Self-gravitating matter in 3D: 4 fermions (2 up, 2 down)

In the 3D continuum, with ħ = G = m = 1, 4 fermions (2 up, 2 down) have H = Σ pᵢ²/2 − Σ 1/rᵢⱼ, with 6 pairs. Bound the lowest energy E at zero total momentum.

Final and intermediate bounds are rounded outwards (lower ones down, upper ones up). Gaps come from the printed bounds.

1. Pairs. Since Σ pᵢ² = Σ (pᵢ − pⱼ)²/4, H is 1/2 of a sum over pairs of −∇² − 2/r, whose lowest even and odd levels are −1 and −1/4. Ignoring the Pauli principle, E ≥ −3.
The swaps of internal states sum to at least the total content (column − row) of the Young diagram with rows 2, 2, which is 1 − 1 = 0. So on average at least 3 pairs are odd in space, and E ≥ −(1/2)(3 + 3·(1/4)) = −1.875.

2. Each particle as a nucleus. Following Lévy-Leblond, H = Σᵢ Σⱼ (pⱼ²/6 − 1/(2rᵢⱼ)) over j ≠ i. For each i the other 3 are independent fermions with levels −3/(8n²), where n = 1, 2, 3, … has 1, 4, 9, … orbitals.
For four choices of i they fill the shells as 2, 1, and Σ 1/n² = 2 + 1/4 = 9/4.
So E ≥ −(3/8)·(4·(9/4)) = −3.375.

3. A determinant. Fill the unit oscillator's orbitals, labelled by Cartesian quanta: (0,0,0) (1,0,0) for both spins. The pair distribution follows from the form factors ⟨a|e^(ik·r)|b⟩, quoted without e^(−x/2), where x = k²/2. Each mode contributes the Laguerre polynomial Lₙ(y) on the diagonal, and the squared modulus (m!/n!)y^(n−m)[Lₘ^(n−m)(y)]² between m < n quanta, with y half the square of that component of k. The squared form factors between different orbitals average to x/3 for (0,0,0)(1,0,0).
Averaged over directions, the square of the diagonal form factors' sum is 16 − 16x/3 + 0.8x².
Exchange removes the sum of all squared moduli, 2 + x²/5 (each spin).
Halving the rest, Σ⟨e^(ik·rᵢⱼ)⟩ = (6 − 8x/3 + x²/5)e^(−x). By Fourier transformation, xʲe^(−x) adds to ⟨rˢ⟩ the Gaussian's value times (−s/2)(1 − s/2)…(j − 1 − s/2).
In Σ⟨1/rᵢⱼ⟩ the powers of x count as 1, 1/2, 3/4 times √(2/π), which gives (6 − 4/3 + 0.15)·√(2/π) ≥ 3.8431.
No particle can lose a quantum, so the centre of mass is in its ground state, and the relative motion has the oscillator energy 2 + 9/2 = 13/2, half of it kinetic.
The best dilation gives E ≤ −3.8431²/13 ≤ −1.136. Jensen's inequality with Σ⟨rᵢⱼ²⟩ = 26 would have given only −6³/(26·13) ≤ −0.639.

Result: −1.875 ≤ E ≤ −1.136. Relative to the trial state's total binding, 1.136, the gaps are 164% (pairs), 65.1% (even and odd pairs) and 197% (Lévy-Leblond). As bosons in one Gaussian, the 4 would reach −(6·√(2/π))²/9 ≤ −2.546, so the Pauli principle costs at least 0.671.

Second case. With ħ = G = m = 1, 4 fermions with 2, 1 and 1 in three internal states have H = Σ pᵢ²/2 − Σ 1/rᵢⱼ, with 6 pairs.

1. Pairs. Since Σ pᵢ² = Σ (pᵢ − pⱼ)²/4, H is 1/2 of a sum over pairs of −∇² − 2/r, whose lowest even and odd levels are −1 and −1/4. Ignoring the Pauli principle, E ≥ −3.
The swaps of internal states sum to at least the total content (column − row) of the Young diagram with rows 2, 1, 1, which is 1 − 1 − 2 = −2. So on average at least 2 pairs are odd in space, and E ≥ −(1/2)(4 + 2·(1/4)) = −2.25.

2. Each particle as a nucleus. Following Lévy-Leblond, H = Σᵢ Σⱼ (pⱼ²/6 − 1/(2rᵢⱼ)) over j ≠ i. For each i the other 3 are independent fermions with levels −3/(8n²), where n = 1, 2, 3, … has 1, 4, 9, … orbitals.
For two choices of i they fill the shells as 3, and Σ 1/n² = 3.
For two choices of i they fill the shells as 2, 1, and Σ 1/n² = 2 + 1/4 = 9/4.
So E ≥ −(3/8)·(2·3 + 2·(9/4)) = −63/16 ≥ −3.938.

3. A determinant. Fill the unit oscillator's orbitals, labelled by Cartesian quanta: (0,0,0) (1,0,0) for one internal state; (0,0,0) for two internal states. The squared form factors between different orbitals average to x/3 for (0,0,0)(1,0,0).
Averaged over directions, the square of the diagonal form factors' sum is 16 − 8x/3 + x²/5.
Exchange removes the sum of all squared moduli, 2 + x²/5 (one internal state) and 1 (each of two internal states).
Halving the rest, Σ⟨e^(ik·rᵢⱼ)⟩ = (6 − 4x/3)e^(−x).
In Σ⟨1/rᵢⱼ⟩ the powers of x count as 1, 1/2 times √(2/π), which gives (6 − 2/3)·√(2/π) ≥ 4.2553.
No particle can lose a quantum, so the centre of mass is in its ground state, and the relative motion has the oscillator energy 1 + 9/2 = 11/2, half of it kinetic.
The best dilation gives E ≤ −4.2553²/11 ≤ −1.646. Jensen's inequality with Σ⟨rᵢⱼ²⟩ = 22 would have given only −6³/(22·11) ≤ −0.892.

Result: −2.25 ≤ E ≤ −1.646. Relative to the trial state's total binding, 1.646, the gaps are 82.3% (pairs), 36.7% (even and odd pairs) and 139% (Lévy-Leblond). As bosons in one Gaussian, the 4 would reach −(6·√(2/π))²/9 ≤ −2.546, so the Pauli principle costs at least 0.296.